¹¹B in Elliott's model with Majorana exchange and spin–orbit coupling: Casimir bounds

¹¹B is modelled as three protons and four neutrons in the p shell, a finite basis of three oscillator orbitals, outside ⁴He. In MeV,
H = −0.1 Q·Q − 0.2 M − 2 Σl·s,
where Q = Σ √(16π/5) r²Y₂ is Elliott's quadrupole operator within the shell (oscillator length 1), M sums the exchange of positions over all pairs, and Σl·s is the spin–orbit coupling. Bound the ground-state energy E.

Bounds are rounded outwards (lower ones down, upper ones up). Gaps come from the printed numbers.

E is at least the sum of the terms' separate minima, which group theory bounds. Q·Q = 4C − 3L(L + 1) ≤ 4C, with the SU(3) Casimir C = λ² + μ² + λμ + 3λ + 3μ. The orbital symmetry is a Young diagram of 7 boxes, with at most four columns (for the four spin–isospin states). Its greatest C comes from giving its rows to orbitals (n_z, n_x, n_y) in an extreme order, with λ = Σ(n_z − n_x) and μ = Σ(n_x − n_y). For [4 3],
4·(1,0,0) + 3·(0,1,0) = (4, 3, 0), so (λ, μ) = (1, 3) and C = 25.
M is fixed by the diagram, as pairs in a row minus pairs in a column: 9 − 3 = 6.
The four diagrams are:
diagram | quanta | (λ, μ) | C | M | −0.4 C − 0.2 M
[4 3] | (4, 3, 0) | (1, 3) | 25 | 6 | −11.2
[4 2 1] | 4·(1,0,0) + 2·(0,1,0) + (0,0,1) = (4, 2, 1) | (2, 1) | 16 | 3 | −7
[3 3 1] | 3·(1,0,0) + 3·(0,1,0) + (0,0,1) = (3, 3, 1) | (0, 2) | 10 | 1 | −4.2
[3 2 2] | 3·(1,0,0) + 2·(0,1,0) + 2·(0,0,1) = (3, 2, 2) | (1, 0) | 4 | −1 | −1.4

Next, l·s is 1/2 in p3/2 and −1 in p1/2. Filling in that order with protons and with neutrons, Σl·s ≤ [3·(1/2)] + [4·(1/2)] = 7/2. Together, E ≥ −11.2 − 2·(7/2) = −18.2 MeV.

The density-matrix conditions DQG (⟨O†O⟩ ≥ 0 for O quadratic in the nucleon operators) and T1, T2 (⟨O†O + OO†⟩ ≥ 0 for cubic O), averaged over isospin with ⟨T²⟩ ≥ 3/4, treat the terms together. The caps Q·Q ≤ 100, M ≤ 6 and Σl·s ≤ 7/2 can be added to them. Gaps to the best upper bound are shares of the quadrupole energy's cap, 10 MeV, and the relaxations' means are uncertified.
method | bound | gap | ⟨Q·Q⟩ | ⟨M⟩ | ⟨Σl·s⟩ | time
separate minima | ≥ −18.20 | 48% | – | – | – | –
DQG | ≥ −15.55 | 22% | 100.00 | 6.17 | 2.16 | 30 ms
DQG, caps | ≥ −15.54 | 21% | 97.70 | 6.00 | 2.28 | 30 ms
DQG, T1, T2 | ≥ −14.75 | 14% | 87.14 | 5.21 | 2.50 | 70 ms
DQG, T1, T2, caps | ≥ −14.75 | 14% | 87.14 | 5.21 | 2.50 | 70 ms
Hartree–Fock | ≤ −11.90 | – | 55.60 | 3.77 | 2.80 | 60 ms
diagonalization | ≤ −13.40 | – | 73.33 | 4.68 | 2.57 | 9 ms

The DQG optimum exceeds M's cap by 0.17. Adding one cap alone raises its bound to −15.54 for M, and the others change nothing to these digits. With T1 and T2, the caps add nothing to these digits. In the best trial state, the terms fall short of their caps by 0.1·(100 − 73.33) ≈ 2.67 MeV (Q·Q), 0.2·(6 − 4.68) ≈ 0.26 MeV (M) and 2·(3.5 − 2.57) ≈ 1.86 MeV (Σl·s). In all, −14.75 ≤ E ≤ −13.40 MeV, with the lower bound from the row for DQG, T1 and T2, whose own certificate isn't printed. Since no other term can pass its cap, the ground state has ⟨Q·Q⟩ ≥ (13.40 − 0.2·6 − 2·(7/2))/0.1 ≥ 52.